A one-dimensional cluster ABCD with contact forces

The real line holds one particle A of mass 1, one particle B of mass 5, one particle C of mass 5 and a fixed centre D. H = Σpᵢ²/2mᵢ + Σgᵢⱼδ(xᵢ − xⱼ) over six pairs (ħ = 1), where g(AB) = −2, g(AC) = −4, g(AD) = 1, g(BC) = −3, g(BD) = −2 and g(CD) = −2. Is ABCD stable, and where is the bottom E of its spectrum?

Decimal bounds, including those on the margin of stability, are rounded outwards (lower ones down, upper ones up). Percentages come from the printed bounds.

A pair of reduced mass μ has the cusp exp(−κ|x|), with κ = −μg: κ(AB) = 2 × 5/6 = 5/3, κ(AC) = 4 × 5/6 = 10/3, κ(AD) = −1 × 1 = −1, κ(BC) = 3 × 5/2 = 15/2, κ(BD) = 2 × 5 = 10 and κ(CD) = 2 × 5 = 10. So AB is bound at −½ × 5/3 × 2 = −5/3, AC is bound at −½ × 10/3 × 4 = −20/3, BC is bound at −½ × 15/2 × 3 = −45/4, BD is bound at −½ × 10 × 2 = −10 and CD is bound at −½ × 10 × 2 = −10.

Share each particle's kinetic energy equally among its attractive pairs (two for A, three for B, three for C), which then have reduced masses μ(AB) = 30/17, μ(AC) = 30/17, μ(BC) = 15/2, μ(BD) = 15 and μ(CD) = 15. Dropping the AD repulsion leaves E ≥ −Σμg²/2 = −7575/68 ≥ −111.3971.

Barta: E is at least the least Hψ/ψ of any positive ψ. The product ψ of the six cusps cancels every δ, and decays in each gap at the rate a = Σκ of the pairs spanning it. With vᵢ = −∂ᵢ ln ψ/mᵢ, the twelve orderings up to reflection have
ordering | a | v | Hψ/ψ = −Σ½mv² | probability
ABCD | 4, 119/6, 19 | −4, −19/6, 1/6, 0 | −1193/36 | 0.1486
ABDC | 4, 119/6, 125/6 | −4, −19/6, 0, 25/6 | −2753/36 | 0.1355
ACBD | 4, 109/6, 19 | −4, −17/6, −1/6, 0 | −1013/36 | 0.1622
ACDB | 4, 109/6, 115/6 | −4, −17/6, 0, 23/6 | −2333/36 | 0.1608
ADBC | 4, 25, 125/6 | −4, 0, 5/6, 25/6 | −1913/36 | 0.1075
ADCB | 4, 25, 115/6 | −4, 0, 7/6, 23/6 | −1733/36 | 0.1169
BACD | 115/6, 119/6, 19 | −23/6, −2/3, 1/6, 0 | −1333/36 | 0.0310
BADC | 115/6, 119/6, 125/6 | −23/6, −2/3, 0, 25/6 | −2893/36 | 0.0283
BCAD | 115/6, 25, 19 | −23/6, −7/6, 6, 0 | −2093/36 | 0.0246
BDAC | 115/6, 109/6, 125/6 | −23/6, 0, −8/3, 25/6 | −3013/36 | 0.0309
CABD | 125/6, 109/6, 19 | −25/6, 8/3, −1/6, 0 | −1693/36 | 0.0311
CBAD | 125/6, 25, 19 | −25/6, −5/6, 6, 0 | −2273/36 | 0.0226
The least value, in BDAC, proves E ≥ −3013/36 ≥ −83.6945. The probabilities go as 1/Πa, and averaging with their unrounded values gives E ≤ −51.9381.

The v need not be a gradient. Squaring ∂ᵢ + mᵢvᵢ proves E ≥ −max Σ½mv² whenever the separation speeds of two neighbours, before and after their exchange, add up to at least −2g: 4 for AB, 8 for AC, −2 for AD, 6 for BC, 4 for BD and 4 for CD. The centre D keeps v = 0. The optimum rounds to this, with v reversed and negated in mirror images.
ordering | v | Σ½mv²
ABCD | −5.51, −3.89, −0.78, 0 | 54.5313
ABDC | −4.03, −2.86, 0, 3.22 | 54.49045
ACBD | −6.01, −3.73, −0.84, 0 | 54.6063
ACDB | −4.71, −2.72, 0, 3.16 | 54.55205
ADBC | −3.57, 0, 1.14, 4.24 | 54.56545
ADCB | −3.69, 0, 1.28, 4.18 | 54.58505
BACD | −4.51, −2.13, −0.76, 0 | 54.5627
BADC | −3.36, −0.53, 0, 3.24 | 54.60845
BCAD | −3.8, −0.94, 5.69, 0 | 54.49705
BDAC | −2.9, 0, −2.53, 3.48 | 54.50145
CABD | −4.51, 1.21, −1.1, 0 | 54.6073
CBAD | −3.88, −0.74, 5.57, 0 | 54.51745
In ACDB, for instance, AC has 1.99 + 6.01 = 8 with CADB, CD has 2.72 + 1.28 = 4 with ADCB and DB has 3.16 + 0.84 = 4 with ACBD. Hence E ≥ −54.60845.

For an upper bound, let the rate in a gap depend freely on the two groups that it separates: a = 4.4 for A–BCD, 18.6 for B–ACD, 19.7 for C–ABD, 22.5 for D–ABC, 20.1 for AB–CD, 18.8 for AC–BD and 26.3 for AD–BC.
ordering | probability, rounded to sum to 1 | v | Σ½mv² | contacts Σga
ABCD | 0.1301 | −4.4, −3.14, −0.48, 0 | 34.91 | −8.8 − 60.3 − 45 = −114.1
ABDC | 0.1486 | −4.4, −3.14, 0, 3.94 | 73.14 | −8.8 − 40.2 − 39.4 = −88.4
ACBD | 0.1391 | −4.4, −2.88, −0.74, 0 | 31.79 | −17.6 − 56.4 − 45 = −119
ACDB | 0.1682 | −4.4, −2.88, 0, 3.72 | 65.01 | −17.6 − 37.6 − 37.2 = −92.4
ADBC | 0.1135 | −4.4, 0, 1.32, 3.94 | 52.85 | 4.4 − 52.6 − 59.1 = −107.3
ADCB | 0.1202 | −4.4, 0, 1.54, 3.72 | 50.21 | 4.4 − 52.6 − 55.8 = −104
BACD | 0.0308 | −3.72, −1.5, −0.48, 0 | 36.30 | −37.2 − 80.4 − 45 = −162.6
BADC | 0.0351 | −3.72, −1.5, 0, 3.94 | 74.53 | −37.2 + 20.1 − 39.4 = −56.5
BCAD | 0.0235 | −3.72, −1.54, 3.8, 0 | 47.75 | −55.8 − 105.2 + 22.5 = −138.5
BDAC | 0.0376 | −3.72, 0, −0.9, 3.94 | 73.81 | −37.2 + 18.8 − 78.8 = −97.2
CABD | 0.0311 | −3.94, 0.9, −0.74, 0 | 40.58 | −78.8 − 37.6 − 45 = −161.4
CBAD | 0.0222 | −3.94, −1.32, 3.8, 0 | 50.39 | −59.1 − 52.6 + 22.5 = −89.2
The unrounded entries give E ≤ −52.8373, and sums of 3, 8 and 24 such functions give −53.0571, −53.3349 and −53.5880 (1.3 s).

Against E ≤ −53.5880, relative gaps are 108% for shared kinetic energy, 56% for Barta and 1.8% for the unrounded v, whose bound is −54.5496 (30 ms). Dropping the AD repulsion lowers that to −58.187. Uncertified, the optimum's multipliers (and the trial state) give probability 0.184 (0.177) to ACDB, 0.178 (0.162) to ABDC and 0.123 (0.125) to ADCB, the trial state's three likeliest orderings, while ⟨δ⟩ is 3.67 (3.64) for AB, 4.14 (4.01) for AC, 3.26 (3.40) for AD, 11.07 (10.79) for BC, 13.78 (13.71) for BD and 13.85 (13.65) for CD.

The same bound on the fragments gives thresholds of at least −43.6467 for A + BCD, at least −24.3319 for D + ABC, −50/3 for AC + BD, at least −15.2248 for B + ACD, −35/3 for AB + CD, −45/4 for AD + BC and at least −10.7315 for C + ABD. So ABCD is stable, by at least 9.9413, or about 19% of |E|.